10 to 76 fermions held together by springs and a Gaussian core

N identical fermions move in the three-dimensional continuum at zero total momentum, with H = Σpᵢ²/2m + Σv(rᵢⱼ) over all pairs and v(r) = r² + 2 exp(−(r/0.5)²). Units are ħ = m = 1. They have four spin states. Bound the bottom E of the spectrum when these hold 3 + 3 + 2 + 2, 8 + 8 + 7 + 7 or 19 + 19 + 19 + 19 particles.

Bounds are rounded outwards (lower ones down, upper ones up), with each boson energy in the summary rounded up. Gaps come from the printed numbers.

Pairs. At zero total momentum H is the sum over pairs of ap² + v with a = 2/N (Hall–Post), so an even pair is above that operator's lowest even level, and an odd pair above its lowest odd one. Even pairs outnumber odd ones by at most Σ(column − row) over the Young diagram whose columns are the spin populations.
Stars. H is also half the sum, over each choice of a central particle, of the others moving independently around it in ap² + v with a = 1/(N − 1) (Lévy-Leblond). They must fill its levels by Pauli's rule. Let Fₙ be the sum of the lowest n states; labels such as 1p count the levels within a partial wave. A spin state with n particles then contributes [(N − n)Fₙ + nFₙ₋₁]/2.
Upper bounds come from determinants of oscillator orbitals, the lowest being exp(−r²/2s), filled in the order x, y, z, xx, xy, xz, yy, …. With Q quanta, their internal kinetic energy is (Q + (3/2)(N − 1))/2s, and their potential energy is a sum of Talmi integrals Iₖ, the means of v in the densities r²ᵏ exp(−r²/2s). As v is convex in r², any tangent α + λr² lies below it, and that solvable problem bounds E from the same side (envelope theory).

N = 3 + 3 + 2 + 2. At a = 1/5 the even and odd levels are at least 1.692 and 2.370. The diagram gives 5, so at least 20 of the 45 pairs are odd, and E ≥ 25 × 1.692 + 20 × 2.370 ≥ 89.7. At a = 1/9 the lowest states are at or above 1.429 (1s) and 1.864 (1p ×3), so E ≥ 7 F₃ + 11 F₂ + 2 F₁ = 7 × 5.157 + 11 × 3.293 + 2 × 1.429 ≥ 75.1. The determinant has Q = 6 and ⟨H⟩ = 9.75/s + (87/4)I₀ + (33/2)I₁ + (27/4)I₂. At s = 0.257, I₀, I₁, … ≈ 1.145, 1.408, 1.839, so ⟨H⟩ ≈ 37.94 + 60.55 and E ≤ 98.5. The tangent at r = 1.02 has α ≈ 0.1609 and λ ≈ 0.8753, so E ≥ 45α + 19.5√(20λ) ≥ 88.8.

N = 8 + 8 + 7 + 7. At a = 1/15 the even and odd levels are at least 1.269 and 1.553. The diagram gives −55, so at least 245 of the 435 pairs are odd, and E ≥ 190 × 1.269 + 245 × 1.553 ≥ 621.5. At a = 1/29 the lowest states are at or above 1.127 (1s), 1.280 (1p ×3) and 1.516 (1d ×5), so E ≥ 22 F₈ + 31 F₇ + 7 F₆ = 22 × 11.031 + 31 × 9.515 + 7 × 7.999 ≥ 593.6. The determinant has Q = 40 and ⟨H⟩ = 41.75/s + (7445/64)I₀ + (2841/16)I₁ + (1179/32)I₂ + (1093/16)I₃ + (2301/64)I₄. At s = 0.16, I₀, I₁, … ≈ 1.061, 1.055, 1.232, 1.489, 1.781, so ⟨H⟩ ≈ 260.9 + 521.9 and E ≤ 782.8. The tangent at r = 0.928 has α ≈ 0.2837 and λ ≈ 0.7447, so E ≥ 435α + 83.5√(60λ) ≥ 681.5.

N = 19 + 19 + 19 + 19. At a = 1/38 the even and odd levels are at least 1.083 and 1.199. The diagram gives −570, so at least 1710 of the 2850 pairs are odd, and E ≥ 1140 × 1.083 + 1710 × 1.199 ≥ 3284. At a = 1/75 the lowest states are at or above 0.995 (1s), 1.053 (1p ×3), 1.155 (1d ×5), 1.292 (1f ×7), 1.427 (2s) and 1.453 (1g ×9), so E ≥ 114 F₁₉ + 38 F₁₈ = 114 × 23.306 + 38 × 21.853 ≥ 3487. The determinant has Q = 168 and ⟨H⟩ = 140.25/s + ⟨V⟩. At s = 0.108, ⟨H⟩ ≈ 1299 + 3214 and E ≤ 4513. The tangent at r = 0.876 has α ≈ 0.3780 and λ ≈ 0.6284, so E ≥ 2850α + 280.5√(152λ) ≥ 3818.

Summary. The first bound puts every pair in the even level. The gap is between the best lower bound and the upper one, relative to the trial state's kinetic energy.
N | no Pauli rule | parity | stars | envelope | upper bound | gap
3 + 3 + 2 + 2 | 76.1 | 89.7 | 75.1 | 88.8 | 98.5 | 23% (parity)
8 + 8 + 7 + 7 | 552.0 | 621.5 | 593.6 | 681.5 | 782.8 | 39% (envelope)
19 + 19 + 19 + 19 | 3086 | 3284 | 3487 | 3818 | 4513 | 54% (envelope)
Subtracting the energy of a Gaussian state of as many bosons proves that antisymmetry costs at least 89.7 − 77.4 = 12.3 for N = 10, 681.5 − 575.7 = 105.8 for N = 30 and 3818 − 3346 = 472 for N = 76.